Critical couplings of the tail 1/r⁶ + 4/r⁹ outside a hard core, from Birman–Schwinger traces

In the continuum in three dimensions, H = −∇² − g v(r) (ħ = 1, mass ½), with v(r) = 1/r⁶ + 4/r⁹ outside a hard core at r = 1, where the wavefunction vanishes. Bound states with ℓ = 3 appear at couplings g₁ < g₂ < …. Bound the first two from the sums Tₙ = Σⱼ gⱼ⁻ⁿ, then repeat for ℓ = 4 and for ℓ = 5.

Bounds are rounded outwards (lower ones down, upper ones up). Percentages come from the printed numbers.

At zero energy the decaying radial function is f/r⁴, with f″ − 6f′/r = −g v f and f(∞) = 1. It fits the core when the Jost function D(g) = f(1) vanishes. In f = Σ(−g)ⁿfₙ, with f₀ = 1, the step from v fₙ to fₙ₊₁ turns r^(−p) into r^(2−p)/((p − 2)(p + 5)). With D = Σ(−g)ⁿdₙ:

v f₀ = 1/r⁶ + 4/r⁹
f₁ = 1/(44r⁴) + 2/(49r⁷)
d₁ = 1/44 + 2/49 = 137/2156 ≈ 0.06354360
v f₁ = 1/(44r¹⁰) + 71/(539r¹³) + 8/(49r¹⁶)
f₂ = 1/(5280r⁸) + 71/(106722r¹¹) + 4/(7203r¹⁴)
d₂ = 1/5280 + 71/106722 + 4/7203 = 589873/418350240 ≈ 0.001409998
d₃ ≈ 0.00001606773, d₄ ≈ 1.118269×10⁻⁷, d₅ ≈ 5.255199×10⁻¹⁰, d₆ ≈ 1.781188×10⁻¹²

Decimals are shown rounded, and later steps use unrounded values. D is the determinant Π(1 − g/gⱼ) of a positive kernel, so T₁ = d₁, T₂ = d₁T₁ − 2d₂, and so on by Newton's identities:

T₂ = 18769/4648336 − 589873/209175120 = 63683/52293780 ≈ 0.001217793
T₃ ≈ 0.00007738295 − 0.00008959635 + 0.00004820318 ≈ 0.00003598978
T₄ ≈ 2.2869205×10⁻⁶ − 1.7170857×10⁻⁶ + 1.0210012×10⁻⁶ − 4.473074×10⁻⁷ ≈ 1.143529×10⁻⁶
T₅ ≈ 3.700728×10⁻⁸, T₆ ≈ 1.204001×10⁻⁹

Positivity means Tₙ^(−1/n) < g₁ < Tₙ₋₁/Tₙ. By Bonferroni's inequalities, the first zero of D cut off at order n is a lower bound for odd n and an upper one for even n. A validated node count gives 30.66480 < g₁ < 30.66481, and brackets give each printed bound's relative error, from the middle of that interval.

n | Tₙ^(−1/n) | Tₙ₋₁/Tₙ | zero at order n
1 | 15.7 (49%) | none | 15.7 (49%)
2 | 28.6 (6.7%) | 52.2 (70%) | none
3 | 30.28 (1.3%) | 33.9 (11%) | 26.8 (13%)
4 | 30.580 (0.28%) | 31.48 (2.7%) | 32.2 (5.0%)
5 | 30.643 (0.071%) | 30.91 (0.80%) | 30.54 (0.41%)
6 | 30.6592 (0.018%) | 30.737 (0.24%) | 30.6744 (0.031%)

Four traces also define a 2×2 Ritz problem, (T₁ − gT₂)(T₃ − gT₄) = (T₂ − gT₃)², or g² − 296.3098g + 8260.687 = 0. Its roots G₁ ≈ 31.154 and G₂ ≈ 265.16 give g₁ ≤ 31.16, 1.6 times closer than T₃/T₄, and g₂ ≤ 266. Taking G₂⁻⁴ ≈ 2.02×10⁻¹⁰ out of T₄ raises that trace's bound from 30.5800 to g₁ ≥ 30.5814, which removes 1.7% of its error. Taking G₁⁻² ≈ 0.0010303 out of T₂ gives g₂ ≥ 73.0, which is 24% below the node count's g₂ ≈ 95.991.

For ℓ = 4, the divisor is (p − 2)(p + 7):
v f₀ = 1/r⁶ + 4/r⁹
f₁ = 1/(52r⁴) + 1/(28r⁷)
d₁ = 1/52 + 1/28 = 5/91 ≈ 0.05494505
v f₁ = 1/(52r¹⁰) + 41/(364r¹³) + 1/(7r¹⁶)
f₂ = 1/(7072r⁸) + 41/(80080r¹¹) + 1/(2254r¹⁴)
d₂ = 1/7072 + 41/80080 + 1/2254 = 480899/438357920 ≈ 0.001097046
d₃ ≈ 0.00001149808, d₄ ≈ 7.463759×10⁻⁸
T₂ = 25/8281 − 480899/219178960 = 335759/407046640 ≈ 0.0008248662
T₃ = 335759/7408248848 − 480899/7978114144 + 28578353/828496468800 ≈ 0.00001953928
T₄ ≈ 1.0735866×10⁻⁶ − 9.049165×10⁻⁷ + 6.317626×10⁻⁷ − 2.985504×10⁻⁷ ≈ 5.018823×10⁻⁷
Then g² − 355.8322g + 12209.71 = 0, so 37.57 ≤ g₁ ≤ 38.48 and, from T₂, 81 ≤ g₂ ≤ 318.

For ℓ = 5, the divisor is (p − 2)(p + 9):
v f₀ = 1/r⁶ + 4/r⁹
f₁ = 1/(60r⁴) + 2/(63r⁷)
d₁ = 1/60 + 2/63 = 61/1260 ≈ 0.04841270
v f₁ = 1/(60r¹⁰) + 31/(315r¹³) + 8/(63r¹⁶)
f₂ = 1/(9120r⁸) + 31/(76230r¹¹) + 4/(11025r¹⁴)
d₂ = 1/9120 + 31/76230 + 4/11025 = 713047/811087200 ≈ 0.0008791250
d₃ ≈ 8.535449×10⁻⁶, d₄ ≈ 5.194978×10⁻⁸
T₂ = 3721/1587600 − 713047/405543600 = 76327/130353300 ≈ 0.0005855395
T₃ ≈ 0.00002834754 − 0.00004256081 + 0.00002560635 ≈ 0.00001139308
T₄ ≈ 5.515698×10⁻⁷ − 5.147623×10⁻⁷ + 4.132241×10⁻⁷ − 2.077991×10⁻⁷ ≈ 2.422325×10⁻⁷
Then g² − 420.1321g + 17343.09 = 0, so 45.07 ≤ g₁ ≤ 46.5 and, from T₂, 90 ≤ g₂ ≤ 374.

In these two cases node counts give g₁ ≈ 37.712 and 45.295, and g₂ ≈ 109.62 and 123.75, so g₂/g₁ goes from 3.13 to 2.91 and 2.73. Bargmann's 1/T₁ now falls short of g₁ by 52% and 54%, and T₂^(−1/2) by 7.7% and 8.8%. Since 46.5 < 73.0, the first ℓ = 5 level binds before the second ℓ = 3 level.